Freezing one spin at a time: a lower bound for an acyclic C₁₄H₁₆ dication in the Hubbard model

The neutral parent is C₁₄H₁₆, with the SMILES [CH2]C=CC(=CC=C)C([CH2])=CC=CC=C. Its 14 carbons, numbered in that order, have one π orbital each, and the 13 bonds are 1–2–…–7, 8–9, 10–11–12–13–14, 4–8 and 8–10. The Hamiltonian is H = −t Σ hᵢⱼ + U Σ nᵢ↑nᵢ↓, where hᵢⱼ = Σσ (c†ᵢσ cⱼσ + h.c.) hops along a bond. Here t = 1 and U = 6, so energies are in units of t.

We bound E₀, the lowest energy of this finite lattice model with 12 π electrons, from below using only 14×14 matrices.

Bounds are rounded outwards (lower ones down, upper ones up), unless marked “about”. Gaps and percentages come from the printed numbers.

The Hückel levels are ±2.1813, ±1.7600, ±1.4142 (twice), ±0.8995, ±0.5792 and 0 (twice), so 12 free electrons close a shell below a gap of 0.5792. Minimizing the one-body part and the interaction separately gives about −16.50. From above, the best determinant found, which breaks spin symmetry with |n↑ − n↓| up to 0.94, gives −6.015 and a matrix-product state of bond dimension 200 gives E₀ ≤ −8.251, a correlation energy of 2.236.

Every multiplet has a state with six electrons of each spin. Write H = H↑ + H↓, where H↑ has the up spins' one-body terms and half of the interaction. The down electrons don't move in H↑ (a Falicov–Kimball model), so its minimum is found by freezing them on six atoms, raising those by 3, and filling the lowest six levels. H↓ has the same minimum. There are 3,003 patterns, in 1,663 symmetry classes, and all were bounded in interval arithmetic in 0.1 s. These are the lowest eight and the highest two. A bond is cut if just one of its ends holds a frozen electron.

frozen on | equivalent patterns | bonds cut | moving electrons there | energy ≥
{1, 3, 7, 9, 12, 14} | 2 | 8 | 0.46 | −4.9417
{1, 3, 5, 7, 9, 14} | 1 | 8 | 0.46 | −4.9386
{1, 3, 7, 9, 10, 14} | 2 | 8 | 0.47 | −4.9095
{1, 7, 9, 10, 12, 14} | 1 | 8 | 0.48 | −4.9013
{1, 3, 9, 10, 12, 14} | 2 | 9 | 0.51 | −4.8735
{1, 3, 5, 7, 10, 14} | 1 | 9 | 0.49 | −4.8731
{1, 3, 7, 10, 12, 14} | 2 | 9 | 0.50 | −4.8604
{1, 3, 5, 7, 9, 11} | 1 | 9 | 0.48 | −4.8460
{3, 4, 5, 10, 11, 12} | 1 | 5 | 0.55 | −3.4133
{2, 4, 6, 8, 11, 13} | 1 | 12 | 0.78 | −3.3047

With {1, 3, 7, 9, 12, 14} frozen, the filled levels are −1.946, −1.372, −0.791, −0.590, −0.433 and 0.190, and the next is 1.061. Before rounding, the filled levels add up to the table's first energy, so E₀ ≥ 2×(−4.9417) = −9.8834. That closes 80% of the distance from −16.50 to the upper bound and leaves 73% of the correlation energy.

Nothing yet makes the frozen and the moving electrons share one density, as the two spins do at Sᶻ = 0 in any multiplet. Adding Σ wᵢ(nᵢ↑ − nᵢ↓) to H↑ and subtracting it from H↓ leaves H unchanged, and keeps the halves mirror images. A moving electron now pays wᵢ and a frozen one −wᵢ. The table gives mean densities per spin and atom for the pattern above, each rounded on its own, and tuned values of w, with w₁ = 0.

equivalent atoms | frozen | moving | trial state | w
1, 7 | 1 | 0.06 | 0.46 | 0
2, 6 | 0 | 0.80 | 0.45 | 0.11
3, 5 | 1/2 | 0.31 | 0.40 | 0.09
4 | 0 | 0.66 | 0.40 | 0.16
8 | 0 | 0.67 | 0.42 | 0.17
9 | 1 | 0.05 | 0.45 | −0.03
10 | 0 | 0.50 | 0.40 | 0.08
11 | 0 | 0.73 | 0.41 | 0.09
12 | 1 | 0.11 | 0.40 | 0.1
13 | 0 | 0.86 | 0.44 | 0.11
14 | 1 | 0.07 | 0.46 | 0

lowest patterns now | bonds cut | filled levels' sum ≥ | Σw over the pattern | energy ≥
{3, 5, 8, 10, 12, 13} | 9 | −3.9208 | 0.64 | −4.5608
{1, 2, 4, 5, 7, 8} | 6 | −4.0301 | 0.53 | −4.5601
{2, 3, 5, 8, 10, 12} | 9 | −3.9200 | 0.64 | −4.5600
{1, 3, 7, 11, 12, 14} | 7 | −4.2794 | 0.28 | −4.5594
{1, 3, 7, 10, 12, 13} | 8 | −4.1777 | 0.38 | −4.5577
{1, 3, 5, 8, 10, 12} | 10 | −4.0261 | 0.53 | −4.5561

So E₀ ≥ 2×(−4.5608) = −9.1216, and the gap shrinks by 47%, to 39% of the correlation energy. For other U and electron numbers N the same steps give:

U | N | a lowest pattern at w = 0 | bonds cut | E₀ ≥ | with tuned w | E₀ ≤ (determinant)
−4 | 12 | {2, 4, 6, 8, 11, 13} | 12 | −32.554 | −32.187 | −29.785
0.5 | 12 | {1, 3, 7, 10, 12, 14} | 9 | −15.446 | −15.278 | −15.188
2 | 12 | {1, 3, 9, 10, 12, 14} | 9 | −13.039 | −12.514 | −11.312
4 | 12 | {1, 3, 7, 9, 12, 14} | 8 | −11.060 | −10.320 | −7.725
8 | 12 | {1, 3, 7, 9, 12, 14} | 8 | −9.128 | −8.413 | −5.191
16 | 12 | {1, 2, 6, 7, 9, 14} | 4 | −7.835 | −7.300 | −4.269
6 | 10 | {1, 7, 9, 13, 14} | 4 | −11.812 | −10.843 | −7.573
6 | 14 | {1, 3, 5, 7, 8, 11, 13} | 13 | −6.880 | −6.880 | −4.204